A quantum dot of 14 unit cubes in two layers

Layer 1:
· A B C
· D E ·
F G H ·

Layer 2:
· I J ·
· K L ·
· M N ·

Layers are stacked along z, with x to the right and y up the page. Bound the lowest eigenvalue λ of the continuum −∇² in the union of A to N, with ψ = 0 on its surface. Is the seven-point finite-difference eigenvalue a bound here?

Bounds are rounded outwards (lower ones down, upper ones up). Gaps come from the printed bounds.

Enlarging the dot lowers λ, so the enclosing 4×3×2 box gives λ ≥ π²(1/16 + 1/9 + 1/4) ≥ 4.180. The ball of the same volume 14, with a radius just under 1.4952, lies lower too (Faber–Krahn), so λ ≥ π²/1.4952² ≥ 4.414. Along a wall-to-wall chord of length ℓ, the kinetic energy is at least π²/ℓ² per unit probability. Summed over the axis-parallel chords through a point, 1/ℓ² is 1/9 + 1/9 + 1/4 = 17/36 in A, B, G and H; 1/9 + 1/4 + 1/4 = 11/18 in D, E, I, J, K, L, M and N; 1/9 + 1 + 1 = 19/9 in C and F. So λ ≥ 17π²/36 ≥ 4.660.

A plane section, which costs at least its own lowest level (certified separately), can replace two of the chords. Each cube then pays for its section and for the chord normal to it.

normal | sections and their lower bounds | a cheapest cube | λ ≥
x | ADGIKM, BEHJLN 3.56; C, F 19.73 | A: 3.56 + π²/9 | 4.65
y | ABCIJ, FGHMN 4.69; DEKL 4.93 | A: 4.69 + π²/9 | 5.78
z | ABCDEFGH 3.40; IJKLMN 3.56 | A: 3.40 + π²/4 | 5.86

The inscribed 2×3×2 box ABDEGHIJKLMN gives λ ≤ 11π²/18 ≤ 6.032. A better trial state mixes the normalized ground states of three boxes, each extended by zero: u₁ on ABDEGHIJKLMN (2×3×2, level 6.032), u₂ on ABC (3×1×1, level 20.84) and u₃ on FGH (3×1×1, level 20.84). Where they overlap, (∫uᵢuⱼ, ∫∇uᵢ·∇uⱼ) is (0.174, 0.812) for u₁u₂ and u₁u₃. These are rounded to the safe side, and ψ = 50u₁ + u₂ + u₃ has ∫ψ² ≥ 2536.8 and ∫|∇ψ|² ≤ 15284.08, so λ ≤ 6.025.

Hersch's method gives each shared face its own number p, and adds p∫ψ² over that face to the energy on one side and −p∫ψ² on the other, which changes nothing in total. Each cube then separates into intervals with these Robin coefficients at their ends (∞ at walls), and λ is at least the lowest cube's level. The table gives each interval's two coefficients and its ground state, with rounded constants and coordinates measured within the cube, and adds up the exact levels, each rounded down.

cube | x ends: ground state | y | z | level ≥
A | (∞, −0.01): sin(1.56x) | (−0.61, ∞): sin(1.04(1−y)) | (∞, −0.03): sin(1.55z) | 2.447 + 1.082 + 2.407 = 5.936
B | (0.01, 3.72): sin(1.25(1−x) + 0.33) | (−0.42, ∞): sin(1.25(1−y)) | (∞, 0.18): sin(1.68z) | 1.571 + 1.551 + 2.814 = 5.936
C | (−3.72, ∞): sinh(3.72(1−x)) | (∞, ∞): sin(πy) | (∞, ∞): sin(πz) | −13.806 + 9.869 + 9.869 = 5.932
D | (∞, 0): sin(πx/2) | (0.42, 0.61): cos(0.970y − 0.41) | (∞, 0.03): sin(1.59z) | 2.467 + 0.940 + 2.527 = 5.934
E | (0, ∞): cos(πx/2) | (0.61, 0.42): cos(0.970y − 0.56) | (∞, 0.03): sin(1.59z) | 2.467 + 0.940 + 2.527 = 5.934
F | (∞, −3.72): sinh(3.72x) | (∞, ∞): sin(πy) | (∞, ∞): sin(πz) | −13.806 + 9.869 + 9.869 = 5.932
G | (3.72, 0.01): sin(1.25x + 0.33) | (∞, −0.42): sin(1.25y) | (∞, 0.18): sin(1.68z) | 1.571 + 1.551 + 2.814 = 5.936
H | (−0.01, ∞): sin(1.56(1−x)) | (∞, −0.61): sin(1.04y) | (∞, −0.03): sin(1.55z) | 2.447 + 1.082 + 2.407 = 5.936
I | (∞, −0.07): sin(1.52x) | (−0.61, ∞): sin(1.04(1−y)) | (0.03, ∞): sin(1.59(1−z)) | 2.325 + 1.082 + 2.527 = 5.934
J | (0.07, ∞): sin(1.61(1−x)) | (−0.55, ∞): sin(1.11(1−y)) | (−0.18, ∞): sin(1.45(1−z)) | 2.605 + 1.234 + 2.093 = 5.932
K | (∞, 0): sin(πx/2) | (0.55, 0.61): cos(1.03y − 0.49) | (−0.03, ∞): sin(1.55(1−z)) | 2.467 + 1.055 + 2.407 = 5.929
L | (0, ∞): cos(πx/2) | (0.61, 0.55): cos(1.03y − 0.54) | (−0.03, ∞): sin(1.55(1−z)) | 2.467 + 1.055 + 2.407 = 5.929
M | (∞, 0.07): sin(1.61x) | (∞, −0.55): sin(1.11y) | (−0.18, ∞): sin(1.45(1−z)) | 2.605 + 1.234 + 2.093 = 5.932
N | (−0.07, ∞): sin(1.52(1−x)) | (∞, −0.61): sin(1.04y) | (0.03, ∞): sin(1.59(1−z)) | 2.325 + 1.082 + 2.527 = 5.934

Hence λ ≥ 5.929, set by K and L, which beats the planes' 5.86. Subdividing tightens this. Each row below uses the optimal p on its grid for the lower bound, and Rayleigh–Ritz with piecewise triquadratic functions for the upper one. Graded parts grow as 1:3:5 from both ends.

parts per side | numbers p | functions | lower | upper | gap/upper | time
1 | 22 | 49 | 5.934 | 6.038 | 1.7% | 10 ms
2 equal | 256 | 611 | 5.954 | 5.993 | 0.65% | 40 ms
4 equal | 2368 | 5959 | 5.969 | 5.987 | 0.30% | 0.5 s
4 graded | 2368 | 5959 | 5.974 | 5.986 | 0.20% | 0.7 s
6 graded | 8352 | 21419 | 5.9786 | 5.9843 | 0.095% | 10 s

On a box, the seven-point Laplacian always underestimates λ. On this region it gives, in floating point:

spacing | inner points | eigenvalue | verdict
1/2 | 49 | 5.7479 | too low
1/3 | 224 | 5.8878 | too low
1/4 | 611 | 5.9346 | too low
1/6 | 2357 | 5.9656 | too low
1/8 | 5959 | 5.9754 | too low

So it is not an upper bound, and these grids don't refute it as a lower one.